An exotic atom with one p̄, one K⁻, two π⁻ and one μ⁻ around a charge 6

One p̄, one K⁻, two π⁻ and one μ⁻, with masses rounded to 9, 14/3, 4/3 and 1, move in the continuum around a fixed point charge, with Coulomb forces alone: H = Σ (pᵢ²/(2mᵢ) − 6/rᵢ) + Σ 1/rᵢⱼ. The π⁻ are bosons. Bound the lowest energy E.

Final and intermediate bounds are rounded outwards (lower ones down, upper ones up). Gaps come from the printed bounds.

1. No repulsion. The 1s orbitals have exponents 54, 28, 8 and 6 and energies −162, −84, −24 and −18, so E ≥ −162 − 84 − 2·24 − 18 = −312.

2. Pair projections. By Cauchy–Schwarz, 1/rᵢⱼ is at least 1/⟨rᵢⱼ⟩ times the projector on both being in 1s. For 1s exponents a and b, ⟨r⟩ = 3/(2a) + 3/(2b) − (3a² + 7ab + 3b²)/(2(a + b)³). With lengths in units of 1/6:
p̄K⁻: ⟨r⟩ = 3/18 + 3/(28/3) − (3·9² + 7·9·(14/3) + 3·(14/3)²)/(2·(41/3)³) ≤ 0.3702, and 6/0.3702 ≥ 16.207
p̄π⁻: ⟨r⟩ = 3/18 + 3/(8/3) − (3·9² + 7·9·(4/3) + 3·(4/3)²)/(2·(31/3)³) ≤ 1.142, and 6/1.142 ≥ 5.253
p̄μ⁻: ⟨r⟩ = 3/18 + 3/2 − (3·9² + 7·9 + 3·1²)/(2·10³) ≤ 1.513, and 6/1.513 ≥ 3.965
K⁻π⁻: ⟨r⟩ = 3/(28/3) + 3/(8/3) − (3·(14/3)² + 7·(14/3)·(4/3) + 3·(4/3)²)/(2·6³) ≤ 1.183, and 6/1.183 ≥ 5.071
K⁻μ⁻: ⟨r⟩ = 3/(28/3) + 3/2 − (3·(14/3)² + 7·(14/3) + 3·1²)/(2·(17/3)³) ≤ 1.544, and 6/1.544 ≥ 3.886
π⁻π⁻: ⟨r⟩ = 35/(16·(4/3)) ≤ 1.641, and 6/1.641 ≥ 3.656
π⁻μ⁻: ⟨r⟩ = 3/(8/3) + 3/2 − (3·(4/3)² + 7·(4/3) + 3·1²)/(2·(7/3)³) ≤ 1.930, and 6/1.930 ≥ 3.108
Leaving 1s costs at least 121.5 for p̄, 63 for K⁻, 18 for π⁻ and 13.5 for μ⁻. The projectors commute, so it's enough to list the extra energy by how many of each species stay in 1s:
(1, 1, 2, 1): 16.207 + 2·5.253 + 3.965 + 2·5.071 + 3.886 + 3.656 + 2·3.108 = 54.578
(1, 1, 2, 0): 13.5 + 16.207 + 2·5.253 + 2·5.071 + 3.656 = 54.011
(1, 1, 1, 1): 18 + 16.207 + 5.253 + 3.965 + 5.071 + 3.886 + 3.108 = 55.49
(1, 1, 1, 0): 18 + 13.5 + 16.207 + 5.253 + 5.071 = 58.031
(1, 1, 0, 1): 2·18 + 16.207 + 3.965 + 3.886 = 60.058
(1, 1, 0, 0): 2·18 + 13.5 + 16.207 = 65.707
(1, 0, 2, 1): 63 + 2·5.253 + 3.965 + 3.656 + 2·3.108 = 87.343
(0, 1, 2, 1): 121.5 + 2·5.071 + 3.886 + 3.656 + 2·3.108 = 145.4
In all other cases the excitations alone cost more than the first row. The least is at (1, 1, 2, 0), so E ≥ −312 + 54.011 ≥ −257.99.

3. A trial state. The orbital e^(−ar) has ⟨p²⟩ = a² and ⟨1/r⟩ = a, and repels e^(−br) by ab(a² + 3ab + b²)/(a + b)³. Use e^(−53r) for p̄, e^(−25r) for K⁻, e^(−5r) for π⁻ and e^(−3r) for μ⁻.
p̄: 53²/18 − 6·53 ≤ −161.94
K⁻: 25²/(28/3) − 6·25 ≤ −83.03
π⁻: 5²/(8/3) − 6·5 ≤ −20.62
μ⁻: 3²/2 − 6·3 = −13.5
p̄K⁻: ⟨1/r⟩ = 53·25·(53² + 3·53·25 + 25²)/78³ ≤ 20.687
p̄π⁻: ⟨1/r⟩ = 53·5·(53² + 3·53·5 + 5²)/58³ ≤ 4.929
p̄μ⁻: ⟨1/r⟩ = 53·3·(53² + 3·53·3 + 3²)/56³ ≤ 2.984
K⁻π⁻: ⟨1/r⟩ = 25·5·(25² + 3·25·5 + 5²)/30³ ≤ 4.746
K⁻μ⁻: ⟨1/r⟩ = 25·3·(25² + 3·25·3 + 3²)/28³ ≤ 2.935
π⁻π⁻: ⟨1/r⟩ = 5·5/8 = 3.125
π⁻μ⁻: ⟨1/r⟩ = 5·3·(5² + 3·5·3 + 3²)/8³ ≤ 2.315
E ≤ −161.94 − 83.03 − 2·20.62 − 13.5 + 20.687 + 2·4.929 + 2.984 + 2·4.746 + 2.935 + 3.125 + 2·2.315 ≤ −245.99.

Result: −257.99 ≤ E ≤ −245.99. The gap is 18.2% of the trial energy's rise above step 1, 66.01. The trial orbitals correspond to charges of about 5.89 for p̄, 5.36 for K⁻, 3.75 for π⁻ and 3.00 for μ⁻. Step 2 is limited by the escape of one μ⁻ from 1s, which saves 0.567 against (1, 1, 2, 1).

Second case. One p̄, one K⁻, two π⁻ and one μ⁻, with masses rounded to 9, 14/3, 4/3 and 1, move in the continuum around a fixed point charge, with Coulomb forces alone: H = Σ (pᵢ²/(2mᵢ) − 8/rᵢ) + Σ 1/rᵢⱼ.

1. No repulsion. The 1s orbitals have exponents 72, 112/3, 32/3 and 8 and energies −288, −448/3, −128/3 and −32, so E ≥ −288 − 448/3 − 2·(128/3) − 32 = −1664/3 ≥ −554.7.

2. Pair projections. With lengths in units of 1/8:
p̄K⁻: ⟨r⟩ = 3/18 + 3/(28/3) − (3·9² + 7·9·(14/3) + 3·(14/3)²)/(2·(41/3)³) ≤ 0.3702, and 8/0.3702 ≥ 21.60
p̄π⁻: ⟨r⟩ = 3/18 + 3/(8/3) − (3·9² + 7·9·(4/3) + 3·(4/3)²)/(2·(31/3)³) ≤ 1.142, and 8/1.142 ≥ 7.00
p̄μ⁻: ⟨r⟩ = 3/18 + 3/2 − (3·9² + 7·9 + 3·1²)/(2·10³) ≤ 1.513, and 8/1.513 ≥ 5.28
K⁻π⁻: ⟨r⟩ = 3/(28/3) + 3/(8/3) − (3·(14/3)² + 7·(14/3)·(4/3) + 3·(4/3)²)/(2·6³) ≤ 1.183, and 8/1.183 ≥ 6.76
K⁻μ⁻: ⟨r⟩ = 3/(28/3) + 3/2 − (3·(14/3)² + 7·(14/3) + 3·1²)/(2·(17/3)³) ≤ 1.544, and 8/1.544 ≥ 5.18
π⁻π⁻: ⟨r⟩ = 35/(16·(4/3)) ≤ 1.641, and 8/1.641 ≥ 4.87
π⁻μ⁻: ⟨r⟩ = 3/(8/3) + 3/2 − (3·(4/3)² + 7·(4/3) + 3·1²)/(2·(7/3)³) ≤ 1.930, and 8/1.930 ≥ 4.14
Leaving 1s costs at least 216 for p̄, 112 for K⁻, 32 for π⁻ and 24 for μ⁻.
(1, 1, 2, 1): 21.60 + 2·7.00 + 5.28 + 2·6.76 + 5.18 + 4.87 + 2·4.14 = 72.73
(1, 1, 2, 0): 24 + 21.60 + 2·7.00 + 2·6.76 + 4.87 = 77.99
(1, 1, 1, 1): 32 + 21.60 + 7.00 + 5.28 + 6.76 + 5.18 + 4.14 = 81.96
(1, 1, 1, 0): 32 + 24 + 21.60 + 7.00 + 6.76 = 91.36
(1, 1, 0, 1): 2·32 + 21.60 + 5.28 + 5.18 = 96.06
(1, 0, 2, 1): 112 + 2·7.00 + 5.28 + 4.87 + 2·4.14 = 144.43
(0, 1, 2, 1): 216 + 2·6.76 + 5.18 + 4.87 + 2·4.14 = 247.85
In all other cases the excitations alone cost more than the first row. The least is at (1, 1, 2, 1), so E ≥ −1664/3 + 72.73 ≥ −482.0.

3. A trial state. Use e^(−70r) for p̄, e^(−34r) for K⁻, e^(−8r) for π⁻ and e^(−5r) for μ⁻.
p̄: 70²/18 − 8·70 ≤ −287.7
K⁻: 34²/(28/3) − 8·34 ≤ −148.1
π⁻: 8²/(8/3) − 8·8 = −40
μ⁻: 5²/2 − 8·5 = −27.5
p̄K⁻: ⟨1/r⟩ = 70·34·(70² + 3·70·34 + 34²)/104³ ≤ 27.93
p̄π⁻: ⟨1/r⟩ = 70·8·(70² + 3·70·8 + 8²)/78³ ≤ 7.85
p̄μ⁻: ⟨1/r⟩ = 70·5·(70² + 3·70·5 + 5²)/75³ ≤ 4.96
K⁻π⁻: ⟨1/r⟩ = 34·8·(34² + 3·34·8 + 8²)/42³ ≤ 7.48
K⁻μ⁻: ⟨1/r⟩ = 34·5·(34² + 3·34·5 + 5²)/39³ ≤ 4.85
π⁻π⁻: ⟨1/r⟩ = 5·8/8 = 5
π⁻μ⁻: ⟨1/r⟩ = 8·5·(8² + 3·8·5 + 5²)/13³ ≤ 3.81
E ≤ −287.7 − 148.1 − 2·40 − 27.5 + 27.93 + 2·7.85 + 4.96 + 2·7.48 + 4.85 + 5 + 2·3.81 ≤ −462.2.

Result: −482.0 ≤ E ≤ −462.2. The gap is 21.4% of the trial energy's rise above step 1, 92.5. The trial orbitals correspond to charges of about 7.78 for p̄, 7.29 for K⁻, 6.00 for π⁻ and 5.00 for μ⁻.

Third case. One p̄, one K⁻, two π⁻ and one μ⁻, with masses rounded to 9, 14/3, 4/3 and 1, move in the continuum around a fixed point charge, with Coulomb forces alone: H = Σ (pᵢ²/(2mᵢ) − 10/rᵢ) + Σ 1/rᵢⱼ.

1. No repulsion. The 1s orbitals have exponents 90, 140/3, 40/3 and 10 and energies −450, −700/3, −200/3 and −50, so E ≥ −450 − 700/3 − 2·(200/3) − 50 = −2600/3 ≥ −866.7.

2. Pair projections. With lengths in units of 1/10:
p̄K⁻: ⟨r⟩ = 3/18 + 3/(28/3) − (3·9² + 7·9·(14/3) + 3·(14/3)²)/(2·(41/3)³) ≤ 0.3702, and 10/0.3702 ≥ 27.01
p̄π⁻: ⟨r⟩ = 3/18 + 3/(8/3) − (3·9² + 7·9·(4/3) + 3·(4/3)²)/(2·(31/3)³) ≤ 1.142, and 10/1.142 ≥ 8.75
p̄μ⁻: ⟨r⟩ = 3/18 + 3/2 − (3·9² + 7·9 + 3·1²)/(2·10³) ≤ 1.513, and 10/1.513 ≥ 6.60
K⁻π⁻: ⟨r⟩ = 3/(28/3) + 3/(8/3) − (3·(14/3)² + 7·(14/3)·(4/3) + 3·(4/3)²)/(2·6³) ≤ 1.183, and 10/1.183 ≥ 8.45
K⁻μ⁻: ⟨r⟩ = 3/(28/3) + 3/2 − (3·(14/3)² + 7·(14/3) + 3·1²)/(2·(17/3)³) ≤ 1.544, and 10/1.544 ≥ 6.47
π⁻π⁻: ⟨r⟩ = 35/(16·(4/3)) ≤ 1.641, and 10/1.641 ≥ 6.09
π⁻μ⁻: ⟨r⟩ = 3/(8/3) + 3/2 − (3·(4/3)² + 7·(4/3) + 3·1²)/(2·(7/3)³) ≤ 1.930, and 10/1.930 ≥ 5.18
Leaving 1s costs at least 337.5 for p̄, 175 for K⁻, 50 for π⁻ and 37.5 for μ⁻.
(1, 1, 2, 1): 27.01 + 2·8.75 + 6.60 + 2·8.45 + 6.47 + 6.09 + 2·5.18 = 90.93
(1, 1, 2, 0): 37.5 + 27.01 + 2·8.75 + 2·8.45 + 6.09 = 105
(1, 1, 1, 1): 50 + 27.01 + 8.75 + 6.60 + 8.45 + 6.47 + 5.18 = 112.46
(1, 1, 1, 0): 50 + 37.5 + 27.01 + 8.75 + 8.45 = 131.71
(1, 0, 2, 1): 175 + 2·8.75 + 6.60 + 6.09 + 2·5.18 = 215.55
(0, 1, 2, 1): 337.5 + 2·8.45 + 6.47 + 6.09 + 2·5.18 = 377.32
In all other cases the excitations alone cost more than the first row. The least is at (1, 1, 2, 1), so E ≥ −2600/3 + 90.93 ≥ −775.8.

3. A trial state. Use e^(−90r) for p̄, e^(−44r) for K⁻, e^(−10r) for π⁻ and e^(−7r) for μ⁻.
p̄: 90²/18 − 10·90 = −450
K⁻: 44²/(28/3) − 10·44 ≤ −232.5
π⁻: 10²/(8/3) − 10·10 = −62.5
μ⁻: 7²/2 − 10·7 = −45.5
p̄K⁻: ⟨1/r⟩ = 90·44·(90² + 3·90·44 + 44²)/134³ ≤ 36.07
p̄π⁻: ⟨1/r⟩ = 90·10·(90² + 3·90·10 + 10²)/100³ = 9.81
p̄μ⁻: ⟨1/r⟩ = 90·7·(90² + 3·90·7 + 7²)/97³ ≤ 6.93
K⁻π⁻: ⟨1/r⟩ = 44·10·(44² + 3·44·10 + 10²)/54³ ≤ 9.38
K⁻μ⁻: ⟨1/r⟩ = 44·7·(44² + 3·44·7 + 7²)/51³ ≤ 6.76
π⁻π⁻: ⟨1/r⟩ = 5·10/8 = 6.25
π⁻μ⁻: ⟨1/r⟩ = 10·7·(10² + 3·10·7 + 7²)/17³ ≤ 5.12
E ≤ −450 − 232.5 − 2·62.5 − 45.5 + 36.07 + 2·9.81 + 6.93 + 2·9.38 + 6.76 + 6.25 + 2·5.12 ≤ −748.3.

Result: −775.8 ≤ E ≤ −748.3. The gap is 23.2% of the trial energy's rise above step 1, 118.4. The trial orbitals correspond to charges of about 10.0 for p̄, 9.43 for K⁻, 7.50 for π⁻ and 7.00 for μ⁻.